Interstitial ordering on the fcc lattice, with V₁, V₂, V₃ and W

The infinite fcc lattice consists of the integer points (x, y, z) with x + y + z even, with metric R² = x² + y² + z². Each site has an occupation n = 0 or 1, and H = Σ V nᵢnⱼ + Σ W nᵢnⱼnₖ, counting each pair once, with couplings labelled by symmetry class. The particles model guest atoms in the octahedral holes of an fcc host, ignoring any lower symmetry of the host. W acts on every image of the equilateral triangle (0,0,0), (1,1,0), (1,0,1) (8 per site).

class | R² | example | pairs per site
1 | 2 | (0,0,0) to (1,1,0) | 6
2 | 4 | (0,0,0) to (2,0,0) | 3
3 | 6 | (0,0,0) to (2,1,1) | 12

Bound the least energy per site E₀ at each filling θ from 0 to 1, for (V₁, V₂, V₃, W) = (12, −3, 4, −4) and (10, 5, −2, 3).

With spatial averages θ = ⟨n⟩, P = ⟨nᵢnⱼ⟩ and T = ⟨nᵢnⱼnₖ⟩, the energy per site is E = 6V₁P₁ + 3V₂P₂ + 12V₃P₃ + 8WT. An inequality that holds in every state of a small cluster can be averaged over all the cluster's symmetry images. That makes it a linear constraint on these moments in any configuration, periodic or not. Below, a, b, c, … are the values on a cluster's sites, in order, and brackets give the classes of their pairs. Coexisting domains of two structures attain the chord between their points (θ, E). Kanamori's method proves a chord to be E₀ by writing E minus the chord as a sum of nonnegative terms.

For (12, −3, 4, −4), E = 72P₁ − 9P₂ + 48P₃ − 32T. A search of periodic cells suggests these structures, with moments (θ, P₁, P₂, P₃, T):
I: the empty lattice; (0, 0, 0, 0, 0); E = 0
II: particles only at (0,0,0), with periods (2,0,0), (0,2,0), (0,0,2) (4-site cell); (1/4, 0, 1/4, 0, 0); E = −9/4
III: particles only where y ≡ 0 mod 2 (2-site cell); (1/2, 1/6, 1/2, 1/6, 0); E = 31/2
IV: vacancies only where z ≡ 0 mod 3 (3-site cell); (2/3, 4/9, 5/9, 1/3, 1/3); E = 97/3
V: the full lattice; (1, 1, 1, 1, 1); E = 79

On the right triangle a (0,0,0), b (2,0,0), c (0,1,1) [ac in class 1; ab in 2; bc in 3], the integer N = b+c−a has ⟨N⟩ = θ and ⟨N²⟩ = 3θ − 2P₁ − 2P₂ + 2P₃, so N(N−1) ≥ 0 gives L₁ = θ − P₁ − P₂ + P₃ ≥ 0.
On the equilateral triangle a (0,0,0), b (1,1,0), c (1,0,1) [all pairs in class 1; abc in T], ⟨ab(1−c) + ac(1−b) + bc(1−a)⟩ = 3P₁ − 3T, so L₂ = P₁ − T ≥ 0.
Chord I–II is exact, as E + 9θ = 9L₁ + 32L₂ + 49P₁ + 39P₃ ≥ 0.
On the tetrahedron a (0,−1,−1), b (2,0,0), c (1,1,0), d (1,0,1) [bc, bd, cd in 1; ab, ac, ad in 3; bcd in T], L₃ = ⟨abd + abc + acd(1−b) + (1−a)(1−b)(1−c)(1−d)⟩ = 1 − 4θ + 3P₁ + 3P₃ − T ≥ 0.
On the regular tetrahedron a (0,0,0), b (1,1,0), c (1,0,1), d (0,1,1), add these lines, whose means follow the arrows:
  −4(a + b + c + d) → −16θ
  4(ab + ac + ad + bc + bd + cd) → 24P₁
  −3(abc + abd + acd + bcd) → −12T
Over 2⁴ states the least sum is −4, so L₄ = 1 − 4θ + 6P₁ − 3T ≥ 0.
Chord II–III is exact, as E − (71θ − 20) = 9L₁ + 13L₃ + 7L₄ + 2T ≥ 0.
On (1,2,−1), (0,0,0), (2,1,1) [all pairs in class 3], (a+b+c−1)(a+b+c−2) ≥ 0 gives L₅ = 1 − 3θ + 3P₃ ≥ 0.
On the sites of L₂, L₆ = ⟨(1−a)(1−b)(1−c)⟩ = 1 − 3θ + 3P₁ − T ≥ 0.
Chord III–IV is exact, as E − (101θ − 35) = 9L₁ + 5L₄ + 13L₅ + 17L₆ ≥ 0.
On (0,0,0), (2,1,1) [in class 3], L₇ = ⟨(1−a)(1−b)⟩ = 1 − 2θ + P₃ ≥ 0.
Chord IV–V is exact, as E − (140θ − 61) = 9L₁ + 5L₄ + 17L₆ + 39L₇ ≥ 0.

So at chemical potential μ the ground state has θ = 1/4 for −9 < μ < 71, θ = 1/2 for 71 < μ < 101 and θ = 2/3 for 101 < μ < 140. A linear program at fixed θ also bounds E₀, starting from the range that the one-site moment leaves each term alone (Fréchet's inequalities). The table gives its bound at the θ of II, III and IV as larger clusters are admitted, and the worst gap there, relative to the 139/16 by which II beats a random arrangement with the same θ, which has E = 103/16.

θ | 1/4 | 1/2 | 2/3 | gap
each term alone (Fréchet) | −41/4 | −41/2 | 38/3 | 414%
plus L on ≤ 3 sites | −9/4 | 57/4 | 63/2 | 14%
plus L on ≤ 4 sites | −9/4 | 31/2 | 97/3 | 0

For (10, 5, −2, 3), E = 60P₁ + 15P₂ − 24P₃ + 24T. The candidates are:
I: θ = 0, E = 0
VI: particles only where 3x + 5y − z ≡ 0 mod 12 (6-site cell); (1/6, 0, 0, 1/18, 0); E = −4/3
VII: particles only where x − z ≡ 0 mod 3 (3-site cell); (1/3, 1/18, 1/9, 1/6, 0); E = 1
VIII: particles only where 2x + z ≡ 0, 1 mod 4 (4-site cell); (1/2, 1/6, 1/3, 1/3, 0); E = 7
IX: vacancies only where x − z ≡ 0 mod 3 (3-site cell); (2/3, 7/18, 4/9, 1/2, 1/6); E = 22
X: vacancies only where 2x + z ≡ 0 mod 4 (4-site cell); (3/4, 1/2, 2/3, 7/12, 1/4); E = 32
XI: vacancies only where 3x + 5y − z ≡ 0 mod 12 (6-site cell); (5/6, 2/3, 2/3, 13/18, 1/2); E = 134/3
V: θ = 1, E = 75

On a (1,0,−1), b (0,1,−1), c (1,−1,0), d (2,0,0), e (−1,1,0), f (0,2,0), g (1,0,1), k (0,1,1), add:
  a + b + g + k → 4θ
  ac + ad + be + bf + cd + cg + dg + ef + ek + fk − (ab + gk) → 8P₁
  ag + bk → 2P₂
  −(ae + af + bc + bd + ck + dk + eg + fg) − 2(ak + bg) → −12P₃
Over 2⁸ states the least sum is 0, so L₈ = 2θ + 4P₁ + P₂ − 6P₃ ≥ 0.
Chord I–VI is exact, as E + 8θ = 4L₈ + 44P₁ + 11P₂ + 24T ≥ 0.
On the regular octahedron a (1,0,−1), b (1,−1,0), c (0,0,0), d (2,0,0), e (1,1,0), f (1,0,1) [ab, ac, ad, ae, bc, bd, bf, ce, cf, de, df, ef in 1; af, be, cd in 2], N = a+b+c+d+e+f has ⟨N⟩ = 6θ and ⟨N²⟩ = 6θ + 24P₁ + 6P₂, so (N−1)(N−2) ≥ 0 gives L₉ = 1 − 6θ + 12P₁ + 3P₂ ≥ 0.
Chord VI–VII is exact, as E − (14θ − 11/3) = 4L₈ + (11/3)L₉ + 24T ≥ 0.
On the sites of L₉, N = a+b+c+d+e+f has ⟨N⟩ = 6θ and ⟨N²⟩ = 6θ + 24P₁ + 6P₂, so (N−2)(N−3) ≥ 0 gives L₁₀ = 1 − 4θ + 4P₁ + P₂ ≥ 0.
Chord VII–VIII is exact, as E − (36θ − 11) = 4L₈ + 11L₁₀ + 24T ≥ 0.
On the tetrahedron a (0,−1,−1), b (2,0,0), c (1,1,0), d (1,0,1) [bc, bd, cd in 1; ab, ac, ad in 3], N = b+c+d−a has ⟨N⟩ = 2θ and ⟨N²⟩ = 4θ + 6P₁ − 6P₃, so (N−1)(N−2) ≥ 0 gives L₁₁ = 1 − θ + 3P₁ − 3P₃ ≥ 0.
On the sites of L₄, add:
  a + b + c + d → 4θ
  −2(ab + ac + ad + bc + bd + cd) → −12P₁
  3(abc + abd + acd + bcd) → 12T
Over 2⁴ states the least sum is 0, so L₁₂ = θ − 3P₁ + 3T ≥ 0.
On the sites of L₉, N = a+b+c+d+e+f has ⟨N⟩ = 6θ and ⟨N²⟩ = 6θ + 24P₁ + 6P₂, so (N−3)(N−4) ≥ 0 gives L₁₃ = 2 − 6θ + 4P₁ + P₂ ≥ 0.
Chord VIII–IX is exact, as E − (90θ − 38) = 8L₁₁ + 8L₁₂ + 15L₁₃ ≥ 0.
On the sites of L₉, N = a+b+c+d+e+f has ⟨N⟩ = 6θ and ⟨N²⟩ = 6θ + 24P₁ + 6P₂, so (N−4)(N−5) ≥ 0 gives L₁₄ = 10 − 24θ + 12P₁ + 3P₂ ≥ 0.
Chord IX–X is exact, as E − (120θ − 58) = 8L₁₁ + 8L₁₂ + 5L₁₄ ≥ 0.
On the sites of L₂, ⟨a(1−b)(1−c) + b(1−a)(1−c) + c(1−a)(1−b)⟩ = 3θ − 6P₁ + 3T, so L₁₅ = θ − 2P₁ + T ≥ 0.
Chord X–XI is exact, as E − (152θ − 82) = 24L₆ + 8L₁₁ + 5L₁₄ + 48L₁₅ ≥ 0.
On (0,0,0), (2,0,0) [in class 2], L₁₆ = ⟨(1−a)(1−b)⟩ = 1 − 2θ + P₂ ≥ 0.
Chord XI–V is exact, as E − (182θ − 107) = 84L₆ + 8L₁₁ + 108L₁₅ + 15L₁₆ ≥ 0.
So θ = 1/6 for −8 < μ < 14, θ = 1/3 for 14 < μ < 36, θ = 1/2 for 36 < μ < 90, θ = 2/3 for 90 < μ < 120, θ = 3/4 for 120 < μ < 152 and θ = 5/6 for 152 < μ < 182.

The searches whose results were kept took 0.3 s, with candidate clusters and inequalities already listed.